Is there a gap in a qubit chain with the moves 001 ↔ 100 and 011 ↔ 101?

Each site of an infinite chain has the states |0⟩, |1⟩, and H = Σhᵢ, where hᵢ acts on 3 consecutive sites as 3P₁ + P₂ + 2P₃, with orthogonal projectors on
P₁: 2|001⟩ − |100⟩
P₂: |011⟩ − |101⟩
P₃: |110⟩
Bound Δ, the infimum of the positive spectrum over all finite defects and domain walls between zero-energy states.

All bounds are rounded outwards (lower ones down, upper ones up). The percentage width comes from the printed bounds, as does the percentage after “at least”, which is rounded down.

The moves conserve the count N(1). Up to period 3, the repeating patterns on which no term acts are 0 and 1.

Upper bounds. H maps a finite defect in such patterns only to other shapes and positions of it, and any positive level among these is at least Δ (z is the Bloch phase per step, tried at ±1). A search of hundreds of defects for low levels gave these examples:
- …111 0 111… only hops, in steps of 1. On it 2H = 6 − z − z⁻¹. At z = 1 this is 2.
- …000 1 000… only hops, in steps of 2. On it 5H = 15 − 6z − 6z⁻¹. At z = 1 this is 3/5.

On 4 sites, h₁+h₂ splits the strings on which it acts into connected classes:
0001 0100 (and 1 more with this spectrum): [[12,−6], [−6,3]]/5, eigenvalues 0, 3
0011 0101 1001 1100: [[29,−5,−12,0], [−5,5,0,0], [−12,0,30,−12], [0,0,−12,26]]/10, characteristic polynomial 25x⁴ − 225x³ + 629x² − 597x + 144, eigenvalues 0.362, 1.23, 2.81, 4.60
0110 1010: [[5,−1], [−1,1]]/2, characteristic polynomial x² − 3x + 1, eigenvalues (3 − √5)/2, (3 + √5)/2
0111 1011 1101: [[1,−1,0], [−1,2,−1], [0,−1,5]]/2, characteristic polynomial 4x³ − 16x² + 15x − 2, eigenvalues 0.159, 1.18, 2.66
1110: 2

On 5 sites, h₁+h₂+h₃ has these classes:
00001 00100 10000: [[12,−6,0], [−6,15,−6], [0,−6,3]]/5, eigenvalues 0, 9/5, 21/5
00010 01000: [[12,−6], [−6,3]]/5, eigenvalues 0, 3
00011 00101 01001 01100 10001 10100: [[29,−5,−12,0,0,0], [−5,29,0,0,−12,0], [−12,0,30,−12,0,0], [0,0,−12,31,0,−5], [0,−12,0,0,30,−12], [0,0,0,−5,−12,11]]/10, eigenvalues 0.290, 1.34, 2.03, 3.20, …
00110 01010 10010 11000: [[49,−5,−12,0], [−5,5,0,0], [−12,0,30,−12], [0,0,−12,26]]/10, characteristic polynomial 25x⁴ − 275x³ + 934x² − 1055x + 303, eigenvalues 0.433, 1.41, 3.54, 5.62
00111 01011 01101 10011 10101 11001 11100: [[29,−5,0,−12,0,0,0], [−5,10,−5,0,0,0,0], [0,−5,30,0,−5,0,0], [−12,0,0,35,−5,−12,0], [0,0,−5,−5,10,0,0], [0,0,0,−12,0,50,−12], [0,0,0,0,0,−12,26]]/10, eigenvalues 0.587, 0.923, 1.75, 2.30, …
01110 10110 11010: [[5,−1,0], [−1,6,−1], [0,−1,5]]/2, eigenvalues 2, 5/2, 7/2
01111 10111 11011 11101: [[1,−1,0,0], [−1,2,−1,0], [0,−1,6,−1], [0,0,−1,5]]/2, characteristic polynomial 2x⁴ − 14x³ + 31x² − 23x + 3, eigenvalues 0.164, 1.20, 2.25, 3.39
11110: 2

A short certificate, checked exactly, is M = 0.15{h₁,h₂} + 0.53{h₂,h₃} + 0.32{h₃,h₄} + 0.41{h₁,h₃} + 0.59{h₂,h₄} + {h₁,h₄} + ΣᵢΣ_P aᵢ(P) g(P) Pᵢ ≥ 0, where h = Σg(P) P:
projector | g | a₁, a₂, a₃, a₄ | g − Σa
P₁ | 3 | 0.4, 0.8, 0.64, 0.68 | 0.48
P₂ | 1 | 0.25, 0.9, −0.2, −0.43 | 0.48
P₃ | 2 | 0.4, 0.55, 0.55, 0.02 | 0.48
The anticommutators have total weight 1 at each distance up to 3, as in H², and farther terms commute and have products ≥ 0. So the translates of M add up to at most H² − 0.48H, and Δ ≥ 0.48.

Lower bounds. Let εₘ be the least nonzero level of m consecutive terms with open ends. Terms more than 2 apart commute, so their products are ≥ 0, and ‖h‖ ≤ 3. Squaring the block and adding its translates, as Knabe did, then gives Δ ≥ (mεₘ − 2² × 3)/(m − 2), which no length below makes positive. More flexibly, a semidefinite program makes Σᵢⱼhᵢhⱼ/(m − |i − j|) − γΣhᵢ/m + Y⊗1 − 1⊗Y ≥ 0 on the block, where Y acts on the excited states of m − 1 terms, within each class of strings that they connect. Over all translates Y cancels and only distant products are missing, so H² ≥ γH and Δ ≥ γ.
m | largest matrix | εₘ ≥ | in the class of | unknowns in Y | γ | seconds
3 | 7 | 0.1641 | 01111 | 22 | 0.599999 | 0.03
4 | 13 | 0.1642 | 011111 | – | not run | <0.01
5 | 24 | 0.1642 | 0111111 | – | not run | <0.01
6 | 46 | 0.1642 | 01111111 | – | not run | 0.01
7 | 86 | 0.1642 | 011111111 | – | not run | 0.02
8 | 166 | 0.1642 | 0111111111 | – | not run | 0.06
9 | 314 | 0.1642 | 01111111111 | – | not run | 0.2

What mattered at m = 3. Each version of that inequality is limited by a worst block state (uncertified), whose products at distance 0, 1, … add up to about the best γ, in units of its energy. With Y = 0 it has 58, 18, 24% of its energy on successive terms, whereas Y forces equal shares.
version | % of its energy in the leading parts of h | products by distance | γ
Y = 0 | P₂: 63, P₁: 21, P₃: 16 | 1.570, −0.945, −1.254 | none
full | P₁: 100 | 3.000, ≈0, −2.400 | 0.599999

So 0.599999 ≤ Δ ≤ 3/5, a width of under 0.001% of the upper bound. The level ε₉ ≤ 0.1643, with 35, 63, 2, <1, ≈0, ≈0, ≈0, ≈0, ≈0% of its energy on successive terms, lies at least 72% below Δ: the ends put it inside the bulk gap.